Local energies for the quantum dimer model on a graph of twelve sites and 22 bonds

The bonds ⟨ij⟩ are 1–2, 1–3, 2–3, 2–4, 3–4, 3–5, 3–6, 4–6, 4–7, 4–8, 5–6, 5–9, 6–8, 6–9, 6–10, 7–8, 7–11, 7–12, 8–10, 8–12, 9–10, 11–12. The states are the coverings of all sites by disjoint bonds. Each way of re-pairing two dimers has amplitude −t, and adds v to the energy of the covering that allows it. Enclose the lowest eigenvalue E₀ for
  (a) t = 1; v = −4
  (b) t = 1; v = −2

Bounds are rounded outwards (lower ones down, upper ones up). Percentages come from the rounded numbers as printed.

(a) No off-diagonal element is positive, so by Perron–Frobenius some ground state is nonnegative and has every symmetry. The amplitudes are ψ₁ on [1–2 3–4 5–6 7–8 9–10 11–12], ψ₂ on [1–2 3–4 5–6 7–11 8–12 9–10], ψ₃ on [1–2 3–4 5–9 6–10 7–8 11–12], ψ₄ on [1–2 3–4 5–9 6–10 7–11 8–12], ψ₅ on [1–2 3–5 4–6 7–8 9–10 11–12], ψ₆ on [1–2 3–5 4–6 7–11 8–12 9–10], ψ₇ on [1–2 3–5 4–7 6–8 9–10 11–12], ψ₈ on [1–2 3–5 4–7 6–9 8–10 11–12], ψ₉ on [1–2 3–6 4–7 5–9 8–10 11–12], ψ₁₀ on [1–3 2–4 5–6 7–8 9–10 11–12], ψ₁₁ on [1–3 2–4 5–6 7–11 8–12 9–10], ψ₁₂ on [1–3 2–4 5–9 6–10 7–8 11–12], ψ₁₃ on [1–3 2–4 5–9 6–10 7–11 8–12]. On the amplitudes, H acts as
  (Hψ)₁ = −16ψ₁ − ψ₂ − ψ₃ − ψ₅ − ψ₁₀
  (Hψ)₂ = −ψ₁ − 16ψ₂ − ψ₄ − ψ₆ − ψ₁₁
  (Hψ)₃ = −ψ₁ − 12ψ₃ − ψ₄ − ψ₁₂
  (Hψ)₄ = −ψ₂ − ψ₃ − 12ψ₄ − ψ₁₃
  (Hψ)₅ = −ψ₁ − 12ψ₅ − ψ₆ − ψ₇
  (Hψ)₆ = −ψ₂ − ψ₅ − 8ψ₆
  (Hψ)₇ = −ψ₅ − 8ψ₇ − ψ₈
  (Hψ)₈ = −ψ₇ − 8ψ₈ − ψ₉
  (Hψ)₉ = −ψ₈ − 4ψ₉
  (Hψ)₁₀ = −ψ₁ − 12ψ₁₀ − ψ₁₁ − ψ₁₂
  (Hψ)₁₁ = −ψ₂ − ψ₁₀ − 12ψ₁₁ − ψ₁₃
  (Hψ)₁₂ = −ψ₃ − ψ₁₀ − 12ψ₁₂ − ψ₁₃
  (Hψ)₁₃ = −ψ₄ − ψ₁₁ − ψ₁₂ − 12ψ₁₃
The row sums are −20, −20, −15, −15, −15, −10, −10, −10, −5, −15, −15, −15, −15, so E₀ ≥ −20 (Gershgorin).

For any positive ψ, the lowest level is a weighted average of the entry-by-entry ratios Hψ/ψ, as the overlap of ψ with that nonnegative ground state shows. So the least ratio is a lower bound (Barta), while ⟨H⟩ is an upper bound. ψ = (3, 3, 1, 1, 1, 1, 1, 1, 1, 1, 1, 1, 1) gives Hψ = (−54, −54, −17, −17, −17, −12, −10, −10, −5, −17, −17, −15, −15), with ratios −18, −18, −17, −17, −17, −12, −10, −10, −5, −17, −17, −15, −15. The least gives E₀ ≥ −18, and ⟨H⟩ = (−162 − 162 − 17 − 17 − 17 − 12 − 10 − 10 − 5 − 17 − 17 − 15 − 15)/(9 + 9 + 1 + 1 + 1 + 1 + 1 + 1 + 1 + 1 + 1 + 1 + 1) = −476/29 ≤ −16.4137.

ψ = (16, 15, 4, 4, 4, 2, 1, 1, 1, 4, 4, 2, 2) gives Hψ = (−283, −266, −70, −69, −67, −35, −13, −10, −5, −70, −69, −34, −34), with ratios of about −17.69, −17.73, −17.5, −17.25, −16.75, −17.5, −13, −10, −5, −17.5, −17.25, −17, −17. The least gives E₀ ≥ −266/15 ≥ −17.7334, and ⟨H⟩ = (−4528 − 3990 − 280 − 276 − 268 − 70 − 13 − 10 − 5 − 280 − 276 − 68 − 68)/(256 + 225 + 16 + 16 + 16 + 4 + 1 + 1 + 1 + 16 + 16 + 4 + 4) = −2533/144 ≤ −17.5902.

Hence −17.7334 ≤ E₀ ≤ −17.5902, a gap of 9.0% of the trial energy's depth below the best unsymmetrized configuration (at −16). Numerically (uncertified) E₀ ≈ −17.6399, so the lower bound has 65% of the slack.

(b) Now
  (Hψ)₁ = −8ψ₁ − ψ₂ − ψ₃ − ψ₅ − ψ₁₀
  (Hψ)₂ = −ψ₁ − 8ψ₂ − ψ₄ − ψ₆ − ψ₁₁
  (Hψ)₃ = −ψ₁ − 6ψ₃ − ψ₄ − ψ₁₂
  (Hψ)₄ = −ψ₂ − ψ₃ − 6ψ₄ − ψ₁₃
  (Hψ)₅ = −ψ₁ − 6ψ₅ − ψ₆ − ψ₇
  (Hψ)₆ = −ψ₂ − ψ₅ − 4ψ₆
  (Hψ)₇ = −ψ₅ − 4ψ₇ − ψ₈
  (Hψ)₈ = −ψ₇ − 4ψ₈ − ψ₉
  (Hψ)₉ = −ψ₈ − 2ψ₉
  (Hψ)₁₀ = −ψ₁ − 6ψ₁₀ − ψ₁₁ − ψ₁₂
  (Hψ)₁₁ = −ψ₂ − ψ₁₀ − 6ψ₁₁ − ψ₁₃
  (Hψ)₁₂ = −ψ₃ − ψ₁₀ − 6ψ₁₂ − ψ₁₃
  (Hψ)₁₃ = −ψ₄ − ψ₁₁ − ψ₁₂ − 6ψ₁₃
The row sums are −12, −12, −9, −9, −9, −6, −6, −6, −3, −9, −9, −9, −9, so E₀ ≥ −12.

ψ = (2, 2, 1, 1, 1, 1, 1, 1, 1, 1, 1, 1, 1) gives Hψ = (−21, −21, −10, −10, −10, −7, −6, −6, −3, −10, −10, −9, −9), with ratios −10.5, −10.5, −10, −10, −10, −7, −6, −6, −3, −10, −10, −9, −9. The least gives E₀ ≥ −21/2 = −10.5, and ⟨H⟩ = (−42 − 42 − 10 − 10 − 10 − 7 − 6 − 6 − 3 − 10 − 10 − 9 − 9)/(4 + 4 + 1 + 1 + 1 + 1 + 1 + 1 + 1 + 1 + 1 + 1 + 1) = −174/19 ≤ −9.1578.

ψ = (15, 15, 6, 6, 5, 4, 1, 1, 1, 6, 6, 4, 4) gives Hψ = (−152, −151, −61, −61, −50, −36, −10, −6, −3, −61, −61, −40, −40), with ratios of about −10.13, −10.07, −10.17, −10.17, −10, −9, −10, −6, −3, −10.17, −10.17, −10, −10. The least gives E₀ ≥ −61/6 ≥ −10.1667, and ⟨H⟩ = (−2280 − 2265 − 366 − 366 − 250 − 144 − 10 − 6 − 3 − 366 − 366 − 160 − 160)/(225 + 225 + 36 + 36 + 25 + 16 + 1 + 1 + 1 + 36 + 36 + 16 + 16) = −3371/335 ≤ −10.0626.

Hence −10.1667 ≤ E₀ ≤ −10.0626, a gap of 5.0% of the trial energy's depth below the best unsymmetrized configuration (at −8). Numerically E₀ ≈ −10.0847, so the lower bound has 79% of the slack.